Smearing bounds for an electron gas in three bands

Point charges Z fill space on a rigid background of charge density −3/(4πr_s³), with Coulomb forces, in Hartree units. We bound the ground-state energy per particle, ε, at r_s = 0.2, 2, 5 and 30.

Species | Fixed share | Z | Principal masses | Statistics
A | 0.3 | 1 | 1, 1, 5 | Fermi, two flavours
B | 0.5 | 1 | 2 | Fermi, four flavours
C | 0.2 | 1 | 5, 5, 25 | Fermi, twelve flavours

Bounds are rounded outwards (lower ones down, upper ones up) unless marked ≈, and each species' trial energy is rounded up. Gaps come from the printed numbers.

Following Lieb and Narnhofer, smear each charge over a radius R, with a share Q(y) of it within yR. By Newton's theorem that lowers the repulsion, and with the self-energies Z²α/R added the electrostatic energy is positive. Here α = (1 + ∫₀¹Q²/y² dy)/2. The background costs ZβR²/(2r_s³) more, with β = ∫₀¹y² dQ. The best R = r_s∛(Zα/β) bounds the potential energy by −cZ^(5/3)/r_s, where c = (3/2)∛(α²β).

(a) The density ∝ (1 + 5y²)(1 − y³) has Q = (8/13)y³ + (24/13)y⁵ − (4/13)y⁶ − (15/13)y⁸, so Q²/y² = (64/169)y⁴ + (384/169)y⁶ − (64/169)y⁷ + (576/169)y⁸ − (432/169)y⁹ + (16/169)y¹⁰ − (720/169)y¹¹ + (120/169)y¹² + (225/169)y¹⁴. Then 2α = 1 + 64/845 + 384/1183 − 8/169 + 64/169 − 216/845 + 16/1859 − 60/169 + 120/2197 + 15/169 = 1076788/845845, and β = 24/65 + 120/91 − 3/13 − 12/13 = 243/455. So ∛(α/β) = 1.060 and c ≤ 0.9006.

(b) The density ∝ (1 + 3y²)(1 − y) has Q = (20/11)y³ − (15/11)y⁴ + (36/11)y⁵ − (30/11)y⁶, so Q²/y² = (400/121)y⁴ − (600/121)y⁵ + (1665/121)y⁶ − (2280/121)y⁷ + (2196/121)y⁸ − (2160/121)y⁹ + (900/121)y¹⁰. Then 2α = 1 + 80/121 − 100/121 + 1665/847 − 285/121 + 244/121 − 216/121 + 900/1331 = 12603/9317, and β = 12/11 − 10/11 + 180/77 − 45/22 = 73/154. So ∛(α/β) = 1.126 and c ≤ 0.9012.

(c) The density ∝ (1 − y⁶) has Q = (3/2)y³ − (1/2)y⁹, so Q²/y² = (9/4)y⁴ − (3/2)y¹⁰ + (1/4)y¹⁶. Then 2α = 1 + 9/20 − 3/22 + 1/68 = 1242/935, and β = 9/10 − 9/22 = 27/55. So ∛(α/β) = 1.106 and c ≤ 0.9008.

The uniform ball has α = β = 3/5 and c = 9/10, the best of these. Ideal Fermi seas, with the masses' geometric mean, bound the kinetic energy by (0.3 × 0.28958 + 0.5 × 0.21925 + 0.2 × 0.013386)/r_s² ≈ 0.19918/r_s². From above, fermions take the best of a Fermi sea, a polarized one and a polarized determinant of Gaussians on a bcc lattice. The species are either mixed but independent, or apart in neutral domains, and the table has each one's energy per particle.

r_s | 0.2 | 2 | 5 | 30
ε ≥, (a) | 0.476 | −0.4006 | −0.1722 | −0.02980
ε ≥, (b) | 0.473 | −0.4009 | −0.1723 | −0.02982
ε ≥, (c) | 0.475 | −0.4007 | −0.1722 | −0.02981
ε ≥, uniform balls | 0.479 | −0.4003 | −0.1721 | −0.02978
A mixed | 5.788 (sea) | −0.0727 (sea) | −0.0575 (crystal) | −0.01570 (crystal)
B mixed | 4.039 (sea) | −0.0909 (polarized) | −0.0754 (crystal) | −0.01912 (crystal)
C mixed | −0.363 (sea) | −0.1713 (crystal) | −0.0817 (crystal) | −0.01590 (crystal)
ε ≤, mixed | 3.684 | −0.1015 | −0.0712 | −0.01745
A apart | 13.986 (sea) | −0.0553 (sea) | −0.0682 (polarized) | −0.02204 (crystal)
B apart | 6.883 (sea) | −0.0948 (sea) | −0.0851 (crystal) | −0.02340 (crystal)
C apart | −0.214 (sea) | −0.2456 (crystal) | −0.1278 (crystal) | −0.02636 (crystal)
ε ≤, apart | 7.595 | −0.1131 | −0.0885 | −0.02358
best gap/(0.9/r_s) | 71% | 64% | 46% | 21%

With each species in its own neutral domain, the kinetic bound becomes 0.37570/r_s², so ε ≥ 4.892 at r_s = 0.2. That exceeds the upper bound, so there they don't separate in that way.